²⁵Ne in Elliott's model with Majorana exchange and spin–orbit coupling: Casimir bounds

²⁵Ne is modelled as two protons and seven neutrons in the sd shell, a finite basis of six oscillator orbitals, outside ¹⁶O. In MeV,
H = −0.05 Q·Q − 0.2 M − 2 Σl·s,
where Q = Σ √(16π/5) r²Y₂ is Elliott's quadrupole operator within the shell (oscillator length 1), M sums the exchange of positions over all pairs, and Σl·s is the spin–orbit coupling. Bound the ground-state energy E.

Bounds are rounded outwards (lower ones down, upper ones up). Gaps come from the printed numbers.

E is at least the sum of the terms' separate minima, which group theory bounds. Q·Q = 4C − 3L(L + 1) ≤ 4C, with the SU(3) Casimir C = λ² + μ² + λμ + 3λ + 3μ. The orbital symmetry is a Young diagram of 9 boxes, with at most four columns (for the four spin–isospin states), the first two holding at least 7. Its greatest C comes from giving its rows to orbitals (n_z, n_x, n_y) in an extreme order, with λ = Σ(n_z − n_x) and μ = Σ(n_x − n_y). For [4 2 2 1],
4·(2,0,0) + 2·(1,1,0) + 2·(1,0,1) + (0,2,0) = (12, 4, 2), so (λ, μ) = (8, 2) and C = 114.
Another order gives 4·(2,0,0) + 2·(1,1,0) + 2·(0,2,0) + (1,0,1) = (11, 6, 1), so (λ, μ) = (5, 5) and C = 105.
M is fixed by the diagram, as pairs in a row minus pairs in a column: 8 − 9 = −1.
The best eight of the ten diagrams are:
diagram | quanta | (λ, μ) | C | M | −0.2 C − 0.2 M
[4 2 2 1] | (12, 4, 2) | (8, 2) | 114 | −1 | −22.6
[3 3 2 1] | 3·(2,0,0) + 3·(1,1,0) + 2·(1,0,1) + (0,2,0) = (11, 5, 2) | (6, 3) | 90 | −3 | −17.4
[4 2 1 1 1] | 4·(2,0,0) + 2·(1,1,0) + (1,0,1) + (0,2,0) + (0,1,1) = (11, 5, 2) | (6, 3) | 90 | −4 | −17.2
[3 3 1 1 1] | 3·(2,0,0) + 3·(1,1,0) + (1,0,1) + (0,2,0) + (0,1,1) = (10, 6, 2) | (4, 4) | 72 | −6 | −13.2
[3 2 2 2] | 3·(2,0,0) + 2·(1,1,0) + 2·(1,0,1) + 2·(0,2,0) = (10, 6, 2) | (4, 4) | 72 | −6 | −13.2
[3 2 2 1 1] | 3·(2,0,0) + 2·(1,1,0) + 2·(1,0,1) + (0,2,0) + (0,1,1) = (10, 5, 3) | (5, 2) | 60 | −8 | −10.4
[4 1 1 1 1 1] | 4·(2,0,0) + (1,1,0) + (1,0,1) + (0,2,0) + (0,1,1) + (0,0,2) = (10, 4, 4) | (6, 0) | 54 | −9 | −9
[3 2 1 1 1 1] | 3·(2,0,0) + 2·(1,1,0) + (1,0,1) + (0,2,0) + (0,1,1) + (0,0,2) = (9, 5, 4) | (4, 1) | 36 | −12 | −4.8

Next, l·s is 1 in d5/2, 0 in s1/2 and −3/2 in d3/2. Filling in that order with protons and with neutrons, Σl·s ≤ [2·1] + [6·1 + 1·0] = 8. Together, E ≥ −22.6 − 2·8 = −38.6 MeV.

The density-matrix conditions DQG (⟨O†O⟩ ≥ 0 for O quadratic in the nucleon operators) and T1, T2 (⟨O†O + OO†⟩ ≥ 0 for cubic O), averaged over isospin with ⟨T²⟩ ≥ 35/4, treat the terms together. The caps Q·Q ≤ 456, M ≤ −1 and Σl·s ≤ 8 can be added to them. Gaps to the best upper bound are shares of the quadrupole energy's cap, 22.8 MeV, and the relaxations' means are uncertified.
method | bound | gap | ⟨Q·Q⟩ | ⟨M⟩ | ⟨Σl·s⟩ | time
separate minima | ≥ −38.60 | 52% | – | – | – | –
DQG | ≥ −37.61 | 48% | 624.91 | 1.89 | 2.99 | 80 ms
DQG, caps | ≥ −34.56 | 35% | 456.00 | −1.00 | 5.98 | 90 ms
DQG, T1, T2 | ≥ −31.17 | 20% | 452.57 | −0.46 | 4.31 | 0.7 s
DQG, T1, T2, caps | ≥ −31.07 | 19% | 438.53 | −1.00 | 4.67 | 0.6 s
Hartree–Fock | ≤ −24.52 | – | 339.11 | −1.95 | 3.98 | 0.1 s
diagonalization | ≤ −26.69 | – | 384.78 | −1.76 | 3.90 | 0.3 s

The DQG optimum exceeds Q·Q's cap by 168.91 and M's cap by 2.89. Adding one cap alone raises its bound to −34.64 for Q·Q and −36.24 for M, and the other changes nothing to these digits. With T1 and T2, the optimum exceeds M's cap by 0.54. Bounding only the mean of T² admits states of lower isospin, for which these caps needn't hold. In the best trial state, the terms fall short of their caps by 0.05·(456 − 384.78) ≈ 3.56 MeV (Q·Q), 0.2·(−1 − (−1.76)) ≈ 0.15 MeV (M) and 2·(8 − 3.90) ≈ 8.20 MeV (Σl·s). In all, −31.07 ≤ E ≤ −26.69 MeV, with the lower bound from the row for DQG, T1, T2 and caps, whose own certificate isn't printed. Since no other term can pass its cap, the ground state has ⟨Q·Q⟩ ≥ (26.69 − 0.2·(−1) − 2·8)/0.05 ≥ 217.